Four polarized electrons on a sphere around a monopole

Four polarized electrons move on a continuous sphere of radius R = 2 bohr, pierced evenly by eight flux quanta (all Landau levels, no Zeeman term). In units of R and ħ²/mR², and with kinetic momenta π, H = Σ½πᵢ² + ΣV over six pairs, with V = 2/r along the chord r. E is the lowest level with L = 7.

Bounds are rounded outwards (lower ones down, upper ones up). Gaps come from the printed numbers.

Shells l = 4, 5, 6, 7, … have energies 2, 7, 13, 20, … This symmetry first occurs in the configuration (4)⁴, and has 1, 7, 13, 8, 10, 31, 8, … multiplets at kinetic energies 8, 13, 18, 19, 23, 24, 26, … So r ≤ 2 gives E ≥ 8 + 6 × 1 = 14.

In Legendre polynomials 1/r = ΣPₖ and r = 4/3 − (4/5)P₁ − (4/21)P₂ − (4/45)P₃ − (4/77)P₄ − … By exchange symmetry and angular momentum J, that state and the first of some other symmetries have these numbers of pairs.
pair | J | ⟨1/r⟩ = ⟨P₀⟩ + ⟨P₁⟩ + … | ⟨r⟩ | L = 7 | L = 8 | L = 5 | L = 3
(4)², antisymmetric | 1 | 1 − 19/25 + 119/275 − 49/275 + 7/143 + … = 228/425 | 3024/1615 | 1/10 | 19/30 | 8/15 | 5/6
(4)², antisymmetric | 3 | 1 − 14/25 + 334/3025 + 191/3025 − 73/1573 + … ≈ 0.57654 | 1.7568 | 628/495 | 364/495 | 322/165 | 47/33
(4)², antisymmetric | 5 | 1 − 1/5 − 133/605 + 49/605 + 581/20449 + … ≈ 0.67882 | 1.5269 | 529/234 | 337/234 | 47/39 | 13/6
(4)², antisymmetric | 7 | 1 + 8/25 − 392/3025 − 392/3025 − 784/20449 + … ≈ 1.0171 | 1.1157 | 339/143 | 1369/429 | 991/429 | 52/33
For L = 7, first order is 8 + 2 × (0.0536 + 0.7314 + 1.5346 + 2.4112), so E ≤ 17.462. Bazley's V ≥ Π(ΠV⁻¹Π)⁻¹Π, with Π projecting on this configuration, puts 1/⟨r⟩ for ⟨1/r⟩, giving 8 + 2 × (0.0534 + 0.7222 + 1.4806 + 2.1248) ≈ 16.762, but the untouched levels start at 13, so only that much is proved.

Projecting V + c on all products under a kinetic cut leaves the others above cut − 6c. For example 1/(V + 3.2) ≈ 0.205 − 0.0525P₁ − 0.0317P₂ − 0.0212P₃ − … Against Rayleigh–Ritz there, relative to the Coulomb shift 9.26:
cut | multiplets | c | lower | upper | gap | time
18 | 8 | 0.1 | 17.071 | 17.303 | 2.5% | 60 ms
24 | 39 | 1.1 | 17.194 | 17.271 | 0.83% | 0.19 s
30 | 117 | 2.1 | 17.224 | 17.261 | 0.40% | 0.53 s
37 | 261 | 3.2 | 17.236 | 17.258 | 0.24% | 2.3 s
At the last cut c = 0 would give 17.221. Altogether 17.236 ≤ E ≤ 17.258. In the trial state's main configurations, the projected (and trial) state has weight 0.970 (0.969) in (4)⁴, 0.026 (0.028) in (4)³(5) and 0.002 (0.002) in (4)²(5)², and its pairs average P₁ ≈ −0.119 (−0.119), P₂ ≈ −0.114 (−0.115) and P₃ ≈ −0.005 (−0.005).

The same method encloses those other symmetries' lowest levels.
symmetry | first in | first order | lowest level | against E
L = 8 | (4)⁴ | 8 + 2 × (0.3398 + 0.4240 + 0.9776 + 3.2457) ≈ 17.974 | [17.676, 17.707] | 0.418 to 0.471 above
L = 5 | (4)⁴ | 8 + 2 × (0.2861 + 1.1251 + 0.8181 + 2.3495) ≈ 17.158 | [16.936, 16.971] | 0.265 to 0.322 below
L = 3 | (4)⁴ | 8 + 2 × (0.4471 + 0.8211 + 1.4708 + 1.6027) ≈ 16.683 | [16.570, 16.599] | 0.637 to 0.688 below